Concavity in a coupling for a lattice exciton on a bow tie

The bonds ⟨ij⟩ are 1–2, 1–3, 2–3, 3–4, 3–5, 4–5. An electron hops with amplitude −t and a hole with −t′. They have energy U on the same site and V on bonded sites. Bound the lowest eigenvalue E(U) over the whole range given, and at its midpoint the ground-state mean O of dH/dU, which is the projector on sharing a site.
  (a) t = 1; t′ = 4; V = −2; −14 ≤ U ≤ −10
  (b) t = 1; t′ = 2; V = −1; −8 ≤ U ≤ −4
  (c) t = 1; t′ = 1; V = 0; −9 ≤ U ≤ −3
  (d) t = 3 on 1–2, 4–5 and 2 elsewhere; t′ = 1 on 1–2, 4–5 and 3 elsewhere; V = −1; −14 ≤ U ≤ −10

Bounds are rounded outwards (lower ones down, upper ones up). Percentages come from the rounded numbers as printed.

(a) Let ψ depend on the particles' sites, in the order named. No off-diagonal element is positive, so by Perron–Frobenius some ground state is nonnegative and has every symmetry. Up to the site permutations (1 4 2 5) and (1 2), the amplitudes (with their weights) are ψ₁ on [1,1] (4), ψ₂ on [1,2] (4), ψ₃ on [1,3] (4), ψ₄ on [1,4] (8), ψ₅ on [3,1] (4), ψ₆ on [3,3] (1). The weight w counts the configurations that share an amplitude. H is symmetric for the squared norm Σ wψ², and ⟨H⟩ = Σ wψ(Hψ)/Σ wψ². On the amplitudes, H acts as
  (Hψ)₁ = Uψ₁ − 5ψ₂ − 4ψ₃ − ψ₅
  (Hψ)₂ = −5ψ₁ − 2ψ₂ − 4ψ₃ − ψ₅
  (Hψ)₃ = −4ψ₁ − 4ψ₂ − 3ψ₃ − 8ψ₄ − ψ₆
  (Hψ)₄ = −4ψ₃ − 5ψ₄ − ψ₅
  (Hψ)₅ = −ψ₁ − ψ₂ − 2ψ₄ − 6ψ₅ − 4ψ₆
  (Hψ)₆ = −4ψ₃ − 16ψ₅ + Uψ₆

For any positive ψ, the lowest level is a weighted average of the entry-by-entry ratios Hψ/ψ, as the overlap of ψ with that nonnegative ground state shows. So the least ratio is a lower bound (Barta). Barta's bound at the two ends:
  at U = −14, ψ = (20, 10, 13, 5, 20, 60) gives Hψ = (−402, −192, −259, −97, −400, −1212) and E ≥ −101/5 = −20.2
  at U = −10, ψ = (19, 12, 16, 7, 23, 56) gives Hψ = (−337, −206, −284, −122, −407, −992) and E ≥ −71/4 = −17.75
A minimum of linear functions is concave, so in between E lies above the chord through these bounds: E ≥ −11.625 + 0.6125U.

The trial state (4, 2, 3, 1, 5, 14) gives
  E ≤ [−432 − 328 − 660 − 176 − 1880 − 1288 + (64 + 196)U]/(64 + 16 + 36 + 8 + 100 + 196) = (−4764 + 260U)/420,
so −18.975 ≤ E(−12) ≤ −18.77. The midpoint's ground state is a trial state at both ends, so E(midpoint ± s) ≤ E(midpoint) ± sO. Thus (−17.75 + 18.77)/2 ≤ O ≤ (−18.77 + 20.2)/2, or 0.510 ≤ O ≤ 0.715. Numerically (uncertified) E(−12) ≈ −18.800 and O ≈ 0.597, so the range is 34% of |O|.

(b) Now
  (Hψ)₁ = Uψ₁ − 3ψ₂ − 2ψ₃ − ψ₅
  (Hψ)₂ = −3ψ₁ − ψ₂ − 2ψ₃ − ψ₅
  (Hψ)₃ = −2ψ₁ − 2ψ₂ − 2ψ₃ − 4ψ₄ − ψ₆
  (Hψ)₄ = −2ψ₃ − 3ψ₄ − ψ₅
  (Hψ)₅ = −ψ₁ − ψ₂ − 2ψ₄ − 3ψ₅ − 2ψ₆
  (Hψ)₆ = −4ψ₃ − 8ψ₅ + Uψ₆

Barta's bound at the two ends:
  at U = −8, ψ = (22, 11, 15, 6, 18, 55) gives Hψ = (−257, −125, −175, −66, −209, −644) and E ≥ −644/55 ≥ −11.71
  at U = −4, ψ = (20, 15, 21, 10, 23, 48) gives Hψ = (−190, −140, −200, −95, −220, −460) and E ≥ −115/12 ≥ −9.59
The chord gives E ≥ −7.47 + 0.53U.

The trial state (6, 4, 5, 2, 6, 15) gives
  E ≤ [−672 − 608 − 1060 − 352 − 1488 − 1020 + (144 + 225)U]/(144 + 64 + 100 + 32 + 144 + 225) = (−5200 + 369U)/709,
so −10.650 ≤ E(−6) ≤ −10.45. The ends then give (−9.59 + 10.45)/2 ≤ O ≤ (−10.45 + 11.71)/2, or 0.430 ≤ O ≤ 0.630. Numerically E(−6) ≈ −10.468 and O ≈ 0.530, so the range is 38% of |O|.

(c) Now
  (Hψ)₁ = Uψ₁ − 2ψ₂ − ψ₃ − ψ₅
  (Hψ)₂ = −2ψ₁ − ψ₃ − ψ₅
  (Hψ)₃ = −ψ₁ − ψ₂ − ψ₃ − 2ψ₄ − ψ₆
  (Hψ)₄ = −ψ₃ − 2ψ₄ − ψ₅
  (Hψ)₅ = −ψ₁ − ψ₂ − 2ψ₄ − ψ₅ − ψ₆
  (Hψ)₆ = −4ψ₃ − 4ψ₅ + Uψ₆

Barta's bound at the two ends:
  at U = −9, ψ = (24, 7, 10, 3, 10, 57) gives Hψ = (−250, −68, −104, −26, −104, −593) and E ≥ −125/12 ≥ −10.42
  at U = −3, ψ = (22, 14, 21, 10, 21, 53) gives Hψ = (−136, −86, −130, −62, −130, −327) and E ≥ −31/5 = −6.2
The chord gives E ≥ −4.093 + 0.703U, with its left end kept and its slope rounded down.

The trial state (5, 2, 3, 1, 3, 12) gives
  E ≤ [−200 − 128 − 288 − 64 − 288 − 288 + (100 + 144)U]/(100 + 16 + 36 + 8 + 36 + 144) = (−1256 + 244U)/340,
so −8.311 ≤ E(−6) ≤ −8. The ends then give (−6.2 + 8)/3 ≤ O ≤ (−8 + 10.42)/3, or 0.600 ≤ O ≤ 0.807. Numerically E(−6) ≈ −8.000 and O ≈ 0.718, so the range is 29% of |O|.

(d) Now
  (Hψ)₁ = Uψ₁ − 4ψ₂ − 3ψ₃ − 2ψ₅
  (Hψ)₂ = −4ψ₁ − ψ₂ − 3ψ₃ − 2ψ₅
  (Hψ)₃ = −3ψ₁ − 3ψ₂ − 4ψ₃ − 6ψ₄ − 2ψ₆
  (Hψ)₄ = −3ψ₃ − 4ψ₄ − 2ψ₅
  (Hψ)₅ = −2ψ₁ − 2ψ₂ − 4ψ₄ − 2ψ₅ − 3ψ₆
  (Hψ)₆ = −8ψ₃ − 12ψ₅ + Uψ₆

Barta's bound at the two ends:
  at U = −14, ψ = (21, 9, 15, 5, 14, 54) gives Hψ = (−403, −166, −288, −93, −270, −1044) and E ≥ −58/3 ≥ −19.34
  at U = −10, ψ = (22, 12, 21, 8, 19, 59) gives Hψ = (−369, −201, −352, −133, −315, −986) and E ≥ −369/22 ≥ −16.78
The chord gives E ≥ −10.38 + 0.64U.

The trial state (4, 2, 3, 1, 3, 10) gives
  E ≤ [−368 − 264 − 672 − 152 − 624 − 600 + (64 + 100)U]/(64 + 16 + 36 + 8 + 36 + 100) = (−2680 + 164U)/260,
so −18.060 ≤ E(−12) ≤ −17.87. The ends then give (−16.78 + 17.87)/2 ≤ O ≤ (−17.87 + 19.34)/2, or 0.545 ≤ O ≤ 0.735. Numerically E(−12) ≈ −17.899 and O ≈ 0.627, so the range is 30% of |O|.